Stability against breakup of charges (−1, −1, −1, −1, +3) of masses (10, 10, 1.5, 1.5, 1)

Five point charges move in continuous three-dimensional space, with H = Σ pᵢ²/2mᵢ + Σᵢ<ⱼ qᵢqⱼ/rᵢⱼ and ħ = 1. Particles 1 to 5 have charges −1, −1, −1, −1, +3 and masses 10, 10, 1.5, 1.5, 1. E is the bottom of the spectrum, at zero total momentum, with identical particles symmetric in space. Labels such as 15 name groups of particles. Is there a bound state, and by how much?

All bounds are rounded outwards (lower ones down, upper ones up). Percentages come from the printed numbers and, except the first trial function's, are rounded down.

By the HVZ theorem the continuum starts at the lowest breakup into two fragments. A trial energy proves binding only against lower bounds on those. A fragment with no attraction counts as 0, and a pair with attraction −g/r and ν = 1/mᵢ + 1/mⱼ has −g²/(2ν). Triples are bounded below by a verified local energy (Barta) or by their pairs, and quadruples by a splitting into triples. Upper bounds come from Gaussians or from their own breakups. Rounded outwards:
15, 25: g = 3, ν = 1.1, energy [−4.0910, −4.0909]
35, 45: g = 3, ν = 5/3, energy −2.7
125: [−7.8842, −7.8714], at least 92% below its pair 15
135, 145, 235, 245: [−6.0538, −6.0432], at least 47% below its pair 15
345: [−4.5740, −4.5674], at least 69% below its pair 35
1235, 1245: [−8.9294, −8.5758]
1345, 2345: [−7.1845, −6.9515]

The breakups, up to symmetry, are:
fragments | their charges | energy
1235 + 4 | 0, −1 | [−8.9294, −8.5758]
125 + 34 | +1, −2 | [−7.8842, −7.8714]
1345 + 2 | 0, −1 | [−7.1845, −6.9515]
135 + 24 | +1, −2 | [−6.0538, −6.0432]
345 + 12 | +1, −2 | [−4.5740, −4.5674]
134 + 25 | −3, +2 | [−4.0910, −4.0909]
123 + 45 | −3, +2 | −2.7
1234 + 5 | −4, +3 | 0
The lowest is 1235 + 4.

A first trial function is exp(−Σ aᵢⱼrᵢⱼ²), with a₁₅ = a₂₅ = 1.6, a₃₅ = a₄₅ = 0.057 and the rest zero. Its kinetic energy is (3/2)Σaν ≈ (3/2)(2 × 1.6 × 1.1 + 2 × 0.057 × 5/3) ≈ 5.57. Each ⟨1/r⟩ is √(8/(πΩ)), where Ω is the pair's resistance in a network of conductances aᵢⱼ: Ω₁₂ = 1.250, Ω₁₃ = Ω₁₄ = Ω₂₃ = Ω₂₄ = 18.17, Ω₁₅ = Ω₂₅ = 0.6250, Ω₃₄ = 35.09, Ω₃₅ = Ω₄₅ = 17.54. The potential energy is 1.427 + 4 × 0.3744 − 6 × 2.019 + 0.2694 − 6 × 0.3810 ≈ −11.21. The total, about −5.64, is 37% short of −8.9294.

Sums of such Gaussians, symmetrized and with every aᵢⱼ locally optimized as a random search adds terms, under a growing cap on their widths, give in ball arithmetic the upper bounds U. Margins are relative, and rounded down.
Gaussians | U | margin below −8.9294 | below −8.5758 (no proof) | seconds
1 | −7.52 | −15.8% | −12.4% | 0.02
4 | −8.43 | −5.60% | −1.71% | 0.08
12 | −8.57 | −4.03% | −0.0677% | 0.5
35 | −8.6121 | −3.56% | 0.423% | 1.5
100 | −8.6203 | −3.47% | 0.518% | 5.2
300 | −8.6215 | −3.45% | 0.532% | 34

The best U is 0.046 below the fragments' own upper bound, but two upper bounds prove nothing. Binding stays unproved until 1235 + 4 can be shown to lie above −8.6215. A separate splitting of H into triples gives E ≥ −9.515, so the binding energy is at most 0.940.

In the last trial state (⟨1/r⟩ is rounded so as to raise the energy, and ⟨r⟩ is uncertified):
pairs | qᵢqⱼ | ⟨1/r⟩ | ⟨r⟩ | ⟨r⟩ of the pair alone
12 | +1 | 2.4097 | 0.515 | –
13, 14, 23, 24 | +1 | 0.84659 | 1.93 | –
15, 25 | −3 | 2.9873 | 0.486 | 0.550
34 | +1 | 0.45024 | 3.03 | –
35, 45 | −3 | 0.92749 | 1.92 | 0.833